Contact forces on a line: energy bounds for AAAABC with masses 1 : 3 : 1

Particles on a continuous line, at zero total momentum, have H = Σpᵢ²/2mᵢ − Σgᵢⱼ δ(xᵢ − xⱼ), with ħ = 1, masses m_A = 1, m_B = 3 and m_C = 1, and couplings g_AA = −1, g_AB = 4, g_AC = 2 and g_BC = 3. Like particles are bosons. Bound the bottom E of the spectrum of AAAABC, and test its stability.

Bounds given as decimals are rounded outwards (lower ones down, upper ones up), and decimal values of ε down. Percentages come from the printed numbers.

Pairs. If the kinetic energy is shared out as Σaᵢⱼpᵢⱼ², with pᵢⱼ conjugate to xᵢ − xⱼ, each attractive pair contributes at least −g²/4a. With μ the reduced mass, the naive a = 1/(10μ) drops the pairs' overall motion, and Hall and Post's a = (mᵢ + mⱼ)/(2μΣm) does not. Their optimized version also mixes spectators' momenta into each pᵢⱼ (particles are numbered alphabetically). Percentages are gaps to the best upper bound, relative to its size.
The attractive pairs AB, AC and BC get a = (2/15, 1/5, 2/15) and E ≥ 4 × (−30) + 4 × (−5) − 135/8 = −1255/8 (372%), or a = (1/3, 1/4, 1/3) and E ≥ 4 × (−12) + 4 × (−4) − 27/4 = −283/4 (113%). With p₁₅ = (p₁ − p₅)/2 − (4/11)(p₂ + p₃ + p₄) − (87/286)p₆, p₁₆ = (p₁ − p₆)/2 − (43/408)(p₂ + p₃ + p₄) − (13/204)p₅ and p₅₆ = (p₅ − p₆)/2 + (61/234)(p₁ + p₂ + p₃ + p₄), the shares can be a = (0.51697, 0.31193, 0.34989), rounded down, and E ≥ −50.21 (51%).

Orderings. Cut space into the orderings of the particles, and split each contact's g into shares y and y′ for the two orderings that meet there. In one ordering, give the particles numbers u that step up by y from left to right. Completing the squares |∂ᵢΨ + 2mᵢuᵢΨ|², with Σmu shifted to 0, absorbs those shares and leaves the energy ε = −2[Σmu² − (Σmu)²/Σm], so E ≥ min ε. One choice is y = g/2. Another is Barta's, 2mᵢuᵢ = −∂ᵢ ln ψ for ψ = exp(−Σκᵢⱼ|xᵢ − xⱼ|) with κ = μg, and then ε is ψ's local energy. Mirror images are counted together.
Here κ = −1/2 (AA), 3 (AB), 1 (AC) and 9/4 (BC).
ordering | ε for y = g/2 | 2mu from ψ | its ε
AAAABC | −263/16 | −5/2, −7/2, −9/2, −11/2, 39/4, 25/4 | −559/8
AAAACB | −215/16 | −5/2, −7/2, −9/2, −11/2, 7/4, 57/4 | −559/8
AAABAC | −647/16 | −5/2, −7/2, −9/2, 15/4, 1/2, 25/4 | −331/8
AAABCA | −503/16 | −5/2, −7/2, −9/2, 15/4, 17/4, 5/2 | −271/8
AAACAB | −647/16 | −5/2, −7/2, −9/2, −1/4, −7/2, 57/4 | −475/8
AAACBA | −479/16 | −5/2, −7/2, −9/2, −1/4, 33/4, 5/2 | −271/8
AABAAC | −575/16 | −5/2, −7/2, −9/4, 3/2, 1/2, 25/4 | −247/8
AABACA | −1007/16 | −5/2, −7/2, −9/4, 3/2, 17/4, 5/2 | −187/8
AABCAA | −575/16 | −5/2, −7/2, −9/4, 9/4, 7/2, 5/2 | −175/8
AACAAB | −455/16 | −5/2, −7/2, −9/4, −5/2, −7/2, 57/4 | −439/8
AACABA | −1007/16 | −5/2, −7/2, −9/4, −5/2, 33/4, 5/2 | −235/8
ABAAAC | −407/16 | −5/2, −33/4, 5/2, 3/2, 1/2, 25/4 | −307/8
ABAACA | −695/16 | −5/2, −33/4, 5/2, 3/2, 17/4, 5/2 | −247/8
ACAAAB | −287/16 | −5/2, −17/4, −3/2, −5/2, −7/2, 57/4 | −451/8
BAAAAC | −143/16 | −57/4, 7/2, 5/2, 3/2, 1/2, 25/4 | −511/8
Halving is limited by AABACA, where u = (0, −1/2, 3/2, 7/2, 9/2, 11/2) and E ≥ −2[279/4 − (35/2)²/8] = −1007/16 (89%). Barta's choice is limited by AAAABC, and gives E ≥ −559/8 (110%).

Best shares. Maximizing min ε, with y + y′ ≥ g at each contact, is a convex problem, whose solution is rounded here. The last column compares its multipliers with the orderings' probabilities in the best one-term trial state, each rounded so that they add up to 1.
ordering | y | ε | probability
AAAABC | −0.5, −0.5, −0.5, 3.05, 1.5 | −34.50 | 0.062 / 0.037
AAAACB | −0.5, −0.5, −0.5, 2.3, 1.5 | −34.50 | 0.030 / 0.016
AAABAC | −0.5, −0.5, 2.24, 0.95, 1.71 | −34.48 | 0.082 / 0.070
AAABCA | −0.5, −0.5, 2.55, 1.46, 0.29 | −34.45 | 0.111 / 0.125
AAACAB | −0.5, −0.5, 1.28, −0.3, 2.71 | −34.42 | 0.034 / 0.021
AAACBA | −0.5, −0.5, 1.62, 1.54, 1.29 | −34.60 | 0.081 / 0.083
AABAAC | −0.5, 1.5, 1.76, −0.5, 2.07 | −34.35 | 0.077 / 0.078
AABACA | −0.5, 1.73, 1.45, 1.04, −0.07 | −34.44 | 0.110 / 0.139
AABCAA | −0.5, 1.95, 1.5, 0.96, −0.5 | −34.51 | 0.118 / 0.149
AACAAB | −0.5, 0.43, 0.72, −0.5, 2.87 | −34.55 | 0.034 / 0.023
AACABA | −0.5, 0.62, 0.38, 2.05, 1.13 | −34.36 | 0.085 / 0.092
ABAAAC | 0.83, 2.5, −0.5, −0.5, 2.25 | −34.62 | 0.051 / 0.048
ABAACA | 0.98, 2.27, −0.5, 1.38, −0.25 | −34.41 | 0.076 / 0.086
ACAAAB | −0.31, 1.57, −0.5, −0.5, 3.02 | −34.34 | 0.030 / 0.021
BAAAAC | 3.17, −0.5, −0.5, −0.5, 2.31 | −34.39 | 0.019 / 0.012
So E ≥ −34.62, and with six decimals in y, E ≥ −34.46 (3.6%, 0.1 s).

Upper bounds. The state exp(−Σ c × gap between neighbours) is continuous if each rate c depends only on the two groups that the gap separates, and an ordering then has weight Π1/c, as does its mirror image.
Barta's ψ has c = 5/2 (A|AAABC), 57/4 (B|AAAAC), 25/4 (C|AAAAB), 6 (AA|AABC), 43/4 (AB|AAAC), 27/4 (AC|AAAB), 16 (BC|AAAA), 21/2 (AAA|ABC) and 33/4 (AAB|AAC), and the weighted mean of its ε gives E ≤ −31.96. Rates (3.2, 13, 5.7, 6.8, 11, 7.3, 14, 10, 9) give −33.00, and a sum of six such terms gives −33.26 (7.4 s).

Result. The same method bounds the fragments, whose energies are the break-up thresholds. For the whole cluster, −34.46 ≤ E ≤ −33.26. The thresholds obey E(AAABC) ≥ −28.48, E(AABC) + E(AA) ≥ −21.31, E(AAAAB) ≥ −17.68 and E(AAAB) + E(AC) ≥ −15.70, and the rest are no lower than the last, so AAAABC is stable by at least 4.7.